The transverse-field Ising model on an icosahedron, at Γ = 1

With Pauli matrices on 12 sites, H = C − Γ Σ Xᵢ and C = Σ J ZᵢZⱼ over 30 bonds:
J = −1 on the path 1–2–…–12, 1–3, 1–6, 1–10, 1–12, 2–4, 2–9, 2–10, 3–5, 3–6, 4–8, 4–9, 5–7, 5–8, 6–12, 7–11, 7–12, 8–11, 9–11, 10–12
Bound the lowest energy E₀.

Bounds are rounded outwards (lower ones down, upper ones up), and the values g(b) are rounded down before they are summed. Errors come from the printed bounds.

C is least, −30, in 2 configurations, such as all up. So −30 − 12×1 = −42 ≤ E₀ ≤ −30. Give each site half of its bonds' energy, of size at most ½Σ|J|. Xᵢ anticommutes with that, so E₀ ≥ −12×√(1² + 2.5²) ≥ −32.311.

No off-diagonal element is positive, so E₀ ≥ min Hψ/ψ over configurations, for any ψ > 0 (Barta). Take ψ = r^(C/2) with r = 0.646. If flipping site i raises C by 2bᵢ, then Hψ/ψ = Σ g(bᵢ) with g(b) = −b/2 − 0.646ᵇ, which is at least −2.613 at b = 5, −1.77 at 3, −1.146 at 1, −1.048 at −1, −2.21 at −3, −6.389 at −5. The worst configuration at each value of C:
C | configurations | down spins of the worst | Hψ/ψ
−30 | 2 | {} | 12g(5) ≥ −31.356
−20 | 24 | {1} | 6g(5) + 5g(3) + g(−5) ≥ −30.917
−14 | 60 | {1,2} | 4g(5) + 4g(3) + 2g(1) + 2g(−3) ≥ −24.244
−12 | 40 | {1,2,3} | 3g(5) + 3g(3) + 3g(1) + 3g(−1) ≥ −19.731
−10 | 144 | {1,4} | 2g(5) + 6g(3) + 2g(1) + 2g(−5) ≥ −30.916
−8 | 240 | {1,2,4} | 2g(5) + 4g(3) + 2g(1) + 2g(−1) + 2g(−3) ≥ −21.114
−6 | 200 | {1,2,3,5} | g(5) + 4g(3) + 2g(1) + 4g(−1) + g(−3) ≥ −18.387
−4 | 360 | {1,2,5} | g(5) + 4g(3) + 3g(1) + g(−1) + 2g(−3) + g(−5) ≥ −24.988
−2 | 480 | {1,2,3,7} | 3g(3) + 4g(1) + 4g(−1) + g(−5) ≥ −20.475
0 | 544 | {1,4,7} | 3g(3) + 6g(1) + 3g(−5) ≥ −31.353
2 | 690 | {1,3,4,7} | 3g(3) + 2g(1) + 4g(−1) + 2g(−3) + g(−5) ≥ −22.603
4 | 600 | {1,2,3,7,9} | 5g(1) + 5g(−1) + g(−3) + g(−5) ≥ −19.569
6 | 400 | {1,3,7,9} | 6g(1) + 2g(−1) + 2g(−3) + 2g(−5) ≥ −26.17
8 | 240 | {1,3,4,7,9} | 3g(1) + 5g(−1) + 3g(−3) + g(−5) ≥ −21.697
10 | 72 | {3,4,6,7,8,10} | 10g(−1) + 2g(−5) ≥ −23.258
So Barta's bound is E₀ ≥ −31.356.

The eigenvector certifies −31.20309 ≤ E₀ ≤ −31.20308. It has mean X ≈ 0.20, and weight ≈ 0.89 on the 2 minima of C. Optimized Barta and Rayleigh bounds, with sizes counted after symmetry, and errors from that upper end relative to the 1.20308 that it gains below −30:
  log ψ ∝ C (1 parameter): −31.351 (12%) and −31.070 (11%)
  + ZᵢZⱼ at distance 2 (2 parameters): −31.286 (6.9%) and −31.168 (2.9%)
  + all ZᵢZⱼ (3 parameters): −31.261 (4.8%) and −31.172 (2.6%)
  + any function of each bᵢ (6 parameters): −31.2049 (0.15%) and −31.20267 (0.034%)
Minimizing ⟨H⟩ subject only to ⟨O†O⟩ ≥ 0 needs no enumeration. It gives −31.349 (12%; 10 moments) with O spanned by 1 and single Paulis, −31.349 (12%; 20 moments) with bond ZZ too and −31.2058 (0.23%; 114 moments, 0.7 s) with all bond strings.

The two simple lower bounds at other fields, each retuned:
Γ | anticommutation ≥ | r | Barta ≥ | E₀ ≤
0.25 | −30.15 | 0.49 | −30.09 | −30.07
3 | −46.87 | 0.8234 | −43.63 | −41.28
10 | −123.70 | 0.9476 | −121.71 | −120.84